A waveguide of width 3 with two bulges

x | 0 | 6 | 8 | 10 | 11 | 13 | 19 | 25 | 29 | 31
ceiling | 3 | 6 | 3 | 1 | 1 | 2 | 3 | 6 | 5 | 3
floor | 0 | 0 | 0 | 0 | 0 | 0 | 0 | 0 | 0 | 0

Two hard walls run straight between these heights, and level beyond them. Bound the eigenvalues λₙ of −∇² below the continuum.

Bounds are rounded outwards (lower ones down, upper ones up), and all levels with the potential V are rounded down. Gaps and percentages come from the printed numbers.

The continuum's edge is π²/9 = 1.096623. A cross-section of width w costs at least V = π²/w², so the lowest level of −f″ + Vf is a lower bound. Trial states f(x) times the local transverse ground state instead see W = V + (π²(a² + ab + b²)/3 + (a − b)²/4)/w², where a and b are the floor's and ceiling's slopes. So every level of −f″ + Wf is an upper bound (Born–Huang).

x | w | a, b | Ww²
0 to 6 | 3 to 6 | 0, 1/2 | 13π²/12 + 1/16 = 10.75
6 to 8 | 6 to 3 | 0, −3/2 | 7π²/4 + 9/16 = 17.83
8 to 10 | 3 to 1 | 0, −1 | 4π²/3 + 1/4 = 13.41
10 to 11 | 1 | 0, 0 | π² = 9.870
11 to 13 | 1 to 2 | 0, 1/2 | 13π²/12 + 1/16 = 10.75
13 to 19 | 2 to 3 | 0, 1/6 | 109π²/108 + 1/144 = 9.968
19 to 25 | 3 to 6 | 0, 1/2 | 13π²/12 + 1/16 = 10.75
25 to 29 | 6 to 5 | 0, −1/4 | 49π²/48 + 1/64 = 10.09
29 to 31 | 5 to 3 | 0, −1 | 4π²/3 + 1/4 = 13.41

At the energy edge − κ², the solution that decays on the left starts with f′/f = κ. By Sturm, a level lies lower exactly if f has a node or ends with f′/f < −κ. In unit steps, integrate with each step's least V at κ = 0.85, and with its largest W at κ = 0.79. The integration carries unrounded values.

to x | w there | least V | f′/f | largest W | f′/f
1 | 7/2 | 0.806 | 0.704 | 1.195 | 0.839
2 | 4 | 0.617 | 0.562 | 0.878 | 0.687
3 | 9/2 | 0.487 | 0.435 | 0.672 | 0.532
4 | 5 | 0.395 | 0.318 | 0.531 | 0.387
5 | 11/2 | 0.326 | 0.204 | 0.430 | 0.247
6 | 6 | 0.274 | 0.083 | 0.356 | 0.100
7 | 9/2 | 0.274 | −0.019 | 0.881 | 0.423
8 | 3 | 0.487 | 0.092 | 1.982 | 1.130
9 | 2 | 1.097 | 0.632 | 3.352 | 1.674
10 | 1 | 2.467 | 1.385 | 13.409 | 3.595
11 | 1 | 9.870 | 3.077 | 9.870 | 3.067
12 | 3/2 | 4.386 | 2.019 | 10.755 | 3.206
13 | 2 | 2.467 | 1.473 | 4.780 | 2.089
14 | 13/6 | 2.102 | 1.325 | 2.492 | 1.453
15 | 7/3 | 1.813 | 1.210 | 2.123 | 1.297
16 | 5/2 | 1.579 | 1.110 | 1.831 | 1.178
17 | 8/3 | 1.388 | 1.020 | 1.595 | 1.073
18 | 17/6 | 1.229 | 0.939 | 1.402 | 0.979
19 | 3 | 1.097 | 0.866 | 1.242 | 0.894
20 | 7/2 | 0.806 | 0.707 | 1.195 | 0.858
21 | 4 | 0.617 | 0.563 | 0.878 | 0.692
22 | 9/2 | 0.487 | 0.436 | 0.672 | 0.533
23 | 5 | 0.395 | 0.318 | 0.531 | 0.388
24 | 11/2 | 0.326 | 0.204 | 0.430 | 0.247
25 | 6 | 0.274 | 0.083 | 0.356 | 0.100
26 | 23/4 | 0.274 | −0.019 | 0.305 | −0.070
27 | 11/2 | 0.299 | −0.098 | 0.334 | −0.233
28 | 21/4 | 0.326 | −0.163 | 0.366 | −0.452
29 | 5 | 0.358 | −0.215 | 0.404 | −0.974
30 | 4 | 0.395 | −0.247 | 0.838 | −5.0
31 | 3 | 0.617 | −0.029 | 1.490 | node

The first ends above −0.85 with no node, so no level is below 0.3741. The second has a node, so λ₁ ≤ 0.4726. These and finer steps give these levels, where with V only the first is a bound:

step | levels with V | with W
1 | 0.3859, 0.4726, 0.6168, 0.8442, 0.8768 | 0.4646, 0.6929, 0.7783
1/4 | 0.4033, 0.5118, 0.6518, 0.9096, 0.9251 | 0.4399, 0.6284, 0.7295, 1.0344, 1.0692
1/32 | 0.4090, 0.5253, 0.6631, 0.9313, 0.9408 | 0.4336, 0.6126, 0.7168, 1.0157, 1.0490

Cutting off a lead 1.5 widths down with a Robin wall of coefficient κ leaves a tail that costs at least its threshold minus κ². So λₙ is at least the smaller of that and the cut region's n-th level, which finite elements bound by Lehmann–Goerisch. The same functions, with tails that decay at the rate κ, give upper bounds. Binding is the edge minus the upper bound.

n | κ | lower | upper | binding/edge | gap/binding
1 | 0.8179 | 0.427414 | 0.427415 | 61.0% | 0.00015%
2 | 0.7167 | 0.582756 | 0.582757 | 46.9% | 0.00019%
3 | 0.6255 | 0.705253 | 0.705255 | 35.7% | 0.00051%
4 | 0.3411 | 0.980233 | 0.980235 | 10.6% | 0.0017%
5 | 0.2984 | 1.00752 | 1.00753 | 8.12% | 0.011%

Neumann cuts at x = 0 and 31 leave level 6 at or above 1.241, so exactly five levels lie below the edge. Of the binding energies of the first five, in steps of 1/32, V gives 103%, 111%, 111%, 142% and 175%, and W gives 99%, 94%, 97%, 70% and 53%.